Three quarks of masses 1, 1 and 3 with linear forces alone

In the 3D continuum (ħ = 1), with no exchange symmetry imposed, H = p₁²/2 + p₂²/2 + p₃²/6 + Σ rᵢⱼ. Bound the lowest energy E at zero total momentum.

Final and intermediate bounds are rounded outwards (lower ones down, upper ones up), with their coefficients rounded in the safe direction. Gaps come from the printed numbers.

1. Sharing the kinetic energy. Each of these momenta is conjugate to its pair's separation, and is squared using p₁ + p₂ + p₃ = 0:
k₁₂ = p₁/2 − p₂/2, k₁₂² = p₁²/2 + p₂²/2 − p₃²/4
k₁₃ = 5p₁/8 − 3p₃/8, k₁₃² = 5p₁²/8 − 15p₂²/64 + 3p₃²/8
k₂₃ = 5p₂/8 − 3p₃/8, k₂₃² = −15p₁²/64 + 5p₂²/8 + 3p₃²/8
The kinetic energy is at least 0.656k₁₂² + 0.44k₁₃² + 0.44k₂₃², term by term:
p₁²: (1/2)·0.656 + (5/8)·0.44 − (15/64)·0.44 ≤ 1/2
p₂²: (1/2)·0.656 − (15/64)·0.44 + (5/8)·0.44 ≤ 1/2
p₃²: −(1/4)·0.656 + (3/8)·0.44 + (3/8)·0.44 ≤ 1/6

2. The pairs. H is at least the sum of three pair Hamiltonians, each its ak² plus its potential. If φu > 0 and Q = r(h − ε)(φu)/φ ≥ 0, then h ≥ ε, by Barta's inequality. The polynomial u is the series solution of Q = 0, cut off and rounded down.
As 0.656 ≥ 1/1.53, pair 12 is at least h/1.53, with h = −∇² + 1.53r.
ε = 3.02, φ = exp(−2.2r): Q = −ru″ − (2 − 4.4r)u′ + (4.4 − 7.86r + 1.53r²)u.
Then u = 1 + 2.2r + 1.916r² + 0.7941r³ gives Q ≥ 0.004r + 2.2824r³ − 3.3102r⁴ + 1.2149r⁵ ≥ 0, as 3.3102² ≤ 4·2.2824·1.2149.
As 0.44 ≥ 1/2.28, pairs 13 and 23 are each at least h/2.28, with h = −∇² + 2.28r.
ε = 3.94, φ = exp(−2.5r): Q = −ru″ − (2 − 5r)u′ + (5 − 10.19r + 2.28r²)u.
Then u = 1 + 2.5r + 2.468r² + 1.152r³ gives Q ≥ 0.002r + 0.001r² + 3.5910r³ − 6.1119r⁴ + 2.6265r⁵ ≥ 0, as 6.1119² ≤ 4·3.5910·2.6265.
So E ≥ 3.02/1.53 + 3.94/2.28 + 3.94/2.28 ≥ 5.429.

3. A Gaussian. Take ψ = exp(−(r₁₂² + 2r₁₃² + 2r₂₃²)/2), and read its coefficients as conductances, with Laplacian
L = [3, −1, −2; −1, 3, −2; −2, −2, 4].
With node 3 grounded, its inverse is [3, 1; 1, 3]/8.
The resistances Rᵢⱼ are 4 (12), 3 (13) and 3 (23), over 8. Each component of rᵢⱼ has the variance Rᵢⱼ/2, so ⟨r⟩ = 2√(R/π) and ⟨1/r⟩ = 2/√(πR), while ⟨pᵢ²⟩ = 3Lᵢᵢ/2. The kinetic energy is (3/4)(3 + 3 + 4/3) = 11/2, and Σ⟨r⟩ = 2(√4 + √3 + √3)/√(8π) ≤ 2.1799.

4. The upper bound. Stretching that state by t gives ⟨H⟩ ≤ 11/(2t²) + 2.1799t. At t = 1.7, E ≤ 5.609.

Result: 5.429 ≤ E ≤ 5.609. The gap is 9.5% of the trial state's kinetic energy, (11/2)/1.7² ≈ 1.90. Exact pair levels, which guided each ε, would give 5.582, and a basis of Gaussians gives 5.595 (both uncertified).

Second case. With no exchange symmetry imposed, H = p₁²/2 + p₂²/2 + p₃²/6 + Σ (rᵢⱼ − 1/(10rᵢⱼ)).

1. Sharing the kinetic energy.
k₁₂ = p₁/2 − p₂/2, k₁₂² = p₁²/2 + p₂²/2 − p₃²/4
k₁₃ = 2p₁/3 − p₃/3, k₁₃² = 2p₁²/3 − 2p₂²/9 + p₃²/3
k₂₃ = 2p₂/3 − p₃/3, k₂₃² = −2p₁²/9 + 2p₂²/3 + p₃²/3
The kinetic energy is at least 7k₁₂²/12 + 15k₁₃²/32 + 15k₂₃²/32, term by term:
p₁²: (1/2)(7/12) + (2/3)(15/32) − (2/9)(15/32) = 1/2
p₂²: (1/2)(7/12) − (2/9)(15/32) + (2/3)(15/32) = 1/2
p₃²: −(1/4)(7/12) + (1/3)(15/32) + (1/3)(15/32) = 1/6

2. The pairs.
As 7/12 ≥ 1/1.72, pair 12 is at least h/1.72, with h = −∇² − 0.172/r + 1.72r.
ε = 3.09, φ = exp(−2.3r): Q = −ru″ − (2 − 4.6r)u′ + (4.428 − 8.38r + 1.72r²)u.
Then u = 1 + 2.214r + 1.934r² + 0.7936r³ gives Q ≥ 0.003992r + 0.000032r² + 2.0669r³ − 3.3239r⁴ + 1.3649r⁵ ≥ 0, as 3.3239² ≤ 4·2.0669·1.3649.
As 15/32 ≥ 1/2.14, pairs 13 and 23 are each at least h/2.14, with h = −∇² − 0.214/r + 2.14r.
ε = 3.54, φ = exp(−2.5r): Q = −ru″ − (2 − 5r)u′ + (4.786 − 9.79r + 2.14r²)u.
Then u = 1 + 2.39r + 2.26r² + 1.01r³ gives Q ≥ 0.006 + 0.03854r + 0.03826r² + 2.973r³ − 5.052r⁴ + 2.161r⁵ ≥ 0, as 5.052² ≤ 4·2.973·2.161.
So E ≥ 3.09/1.72 + 3.54/2.14 + 3.54/2.14 ≥ 5.104.

3. A Gaussian. Take ψ = exp(−(r₁₂² + 2r₁₃² + 2r₂₃²)/2), and read its coefficients as conductances, with Laplacian
L = [3, −1, −2; −1, 3, −2; −2, −2, 4].
With node 3 grounded, its inverse is [3, 1; 1, 3]/8.
The resistances Rᵢⱼ are 4 (12), 3 (13) and 3 (23), over 8. The kinetic energy is (3/4)(3 + 3 + 4/3) = 11/2, Σ⟨1/r⟩ = 2√(8/π)·(1/√4 + 1/√3 + 1/√3) ≥ 5.2810, and Σ⟨r⟩ = 2(√4 + √3 + √3)/√(8π) ≤ 2.1799.

4. The upper bound. Stretching that state by t gives ⟨H⟩ ≤ 11/(2t²) + 2.1799t − 0.5281/t. At t = 1.67, E ≤ 5.297.

Result: 5.104 ≤ E ≤ 5.297. The gap is 9.8% of the trial state's kinetic energy, (11/2)/1.67² ≈ 1.97. Exact pair levels would give 5.259, and a basis of Gaussians gives 5.276 (both uncertified).